Two-sided Dirac bounds for a muon bound to a hollow Ca nucleus

In the continuum in three dimensions (ħ = c = 1, unit mass), the radial Dirac equations are G′ + κG/r = (1 + E − V)F and F′ − κF/r = (1 − E + V)G, with V = −0.146/1.8 for r < 1.8 and −0.146/r beyond. This models a fixed nucleus with Z = 20, with rounded parameters and no other forces, and mc² is taken as 105.7 MeV. Bound the lowest level above −1 for κ = −1 (1s1/2), κ = −2 (2p3/2) and κ = 1 (2p1/2). Errors are relative to the binding energy 1 − E.

Bounds are rounded outwards (lower ones down, upper ones up). Errors come from the printed numbers.

Eliminating F shows that Q = ∫[(G′ + κG/r)²/(1 + E − V) + (1 − E + V)G²] dr vanishes on an eigenfunction. Its denominator is positive for E > −1, as V ≤ 0. Completing the square with any guess y(r) for −F/G gives Q ≥ ∫(1 + y²)(L − E)G² dr, where L = V + (1 − y² + y′ − 2κy/r)/(1 + y²). So E ≥ inf L. Since Q falls as E rises, any G with Q < 0 at a trial energy under 1 puts a level below it (Talman's minimax). Averages are taken in G². From a simple start, and with coefficients from convex optimization, each step adds the term that does best and can be rounded and proved in interval arithmetic, with near ties going to the shorter formula. A few of the others, picked by rank, are compared with it, using unrounded and uncertified optima. The tables give L at a few radii, the lower bound's error, and the time to round and prove it. Errors are measured from the middle of a validated node count's interval.

Take κ = −1 (1s1/2). As V ≥ −0.146/r, E ≥ √(1 − 0.146²) ≥ 0.98928 (6.4%).
1. With y = 0.0734, L = V + (0.99461244 + 0.1468/r)/1.00538756 ≥ 0.98928, tightest at r = ∞.
2. Adding r/√(1 + r²) removes 25% of the error. That gain would be 47% as large with e^(−r) and under 1% with 1/(20 + r). The constant drops out. With y = 0.0727r/√(1 + r²), y′ + 2y/r = 0.0727(3 + 2r²)/(1 + r²)^(3/2) and L ≥ 0.98944, tightest at r ≈ 1.8 and 15.
A node count gives 0.98992191 < E < 0.98992192.
step | L(2) | L(4.9) | L(9.7) | L(17) | L(30) | error | time
1 | 0.98929 | 0.98929 | 0.98928 | 0.98928 | 0.98928 | 6.4% | 20 ms
2 | 0.98981 | 0.98961 | 0.98945 | 0.98944 | 0.98945 | 4.8% | 50 ms
G = r e^(−0.13r) has ⟨V⟩ ≈ −0.01842870 and ⟨0.13²/(1.989987 − V)⟩ ≈ 0.00841499, whose sum is below −0.010013, so E ≤ 0.989987 (0.65%). G = r e^(−0.142√(r² + 4)) has ⟨V⟩ ≈ −0.019310606 and ⟨(0.142r/√(4 + r²))²/(1.9899233 − V)⟩ ≈ 0.009233810, whose sum is below −0.0100767, so E ≤ 0.9899233 (0.014%). The Schrödinger equation gives about 0.9899560, rest mass included, which these bounds exclude even without the node count.

Take κ = −2 (2p3/2). As V ≥ −0.146/r, E ≥ √(1 − (0.146/2)²) ≥ 0.99733194 (0.0067%).
1. With y = 0.0365488, y′ + 4y/r = 0.1461952/r and L ≥ 0.99733193, tightest at r = ∞.
A node count gives 0.9973321194 < E < 0.9973321196.
step | L(9) | L(19) | L(32) | L(50) | L(80) | error | time
1 | 0.99733195 | 0.99733194 | 0.99733194 | 0.99733194 | 0.99733194 | 0.0071% | 9 ms
G = r² e^(−0.073r) has ⟨V⟩ ≈ −0.00532882203 and ⟨0.073²/(1.99733215 − V)⟩ ≈ 0.00266096586, whose sum is below −0.00266785, so E ≤ 0.99733215 (0.0011%).

Take κ = 1 (2p1/2).
1. With y = −1.44/r + 0.0354, y′ − 2y/r = 4.32/r² − 0.0708/r and L ≥ 0.997252, tightest at r ≈ 26.
2. Adding r/(1 + r) removes 95% of the error. That gain would be 99.6% as large with r/(25 + r²). With y = −1.292/r − 0.1716 + 0.20826r/(1 + r), y′ − 2y/r = 3.876/r² + 0.3432/r − 0.20826(1 + 2r)/(1 + r)² and L ≥ 0.997315, tightest at r ≈ 21.
3. Adding r/√(25 + r²) removes 77% of the error. That gain would be 97% as large with r/(1 + r²). With y = −14/(11r) − 0.1942 + 0.22695r/(1 + r) + 0.0038978r/√(25 + r²), y′ − 2y/r = 42/(11r²) + 0.3884/r − 0.22695(1 + 2r)/(1 + r)² − 0.0038978(25 + 2r²)/(25 + r²)^(3/2) and L ≥ 0.99731747, tightest at r ≈ 7.0, 22 and ∞.
A node count gives 0.9973181891 < E < 0.9973181892.
step | L(9) | L(19) | L(32) | L(49) | L(80) | error | time
1 | 0.997974 | 0.997286 | 0.997259 | 0.997302 | 0.997360 | 2.5% | 70 ms
2 | 0.9973466 | 0.9973151 | 0.9973159 | 0.9973166 | 0.9973168 | 0.12% | 0.2 s
3 | 0.99731797 | 0.99731750 | 0.99731757 | 0.99731772 | 0.99731777 | 0.027% | 0.3 s
G = r² e^(−0.074r) has ⟨V⟩ ≈ −0.0054018099 and ⟨(3/r − 0.074)²/(1.99731833 − V)⟩ ≈ 0.0027201396, whose sum is below −0.00268167, so E ≤ 0.99731833 (0.0053%). G = r^1.98 e^(−0.073r) has ⟨V⟩ ≈ −0.00538262515 and ⟨(2.98/r − 0.073)²/(1.99731821 − V)⟩ ≈ 0.00270082637, whose sum is below −0.00268179, so E ≤ 0.99731821 (0.00078%).

Without the node counts, the best bounds above put E(−2) − E(−1) between 0.783 and 0.835 MeV, and E(1) − E(−2) between −0.00156 and −0.00145 MeV, which fixes the sign of this spin–orbit splitting.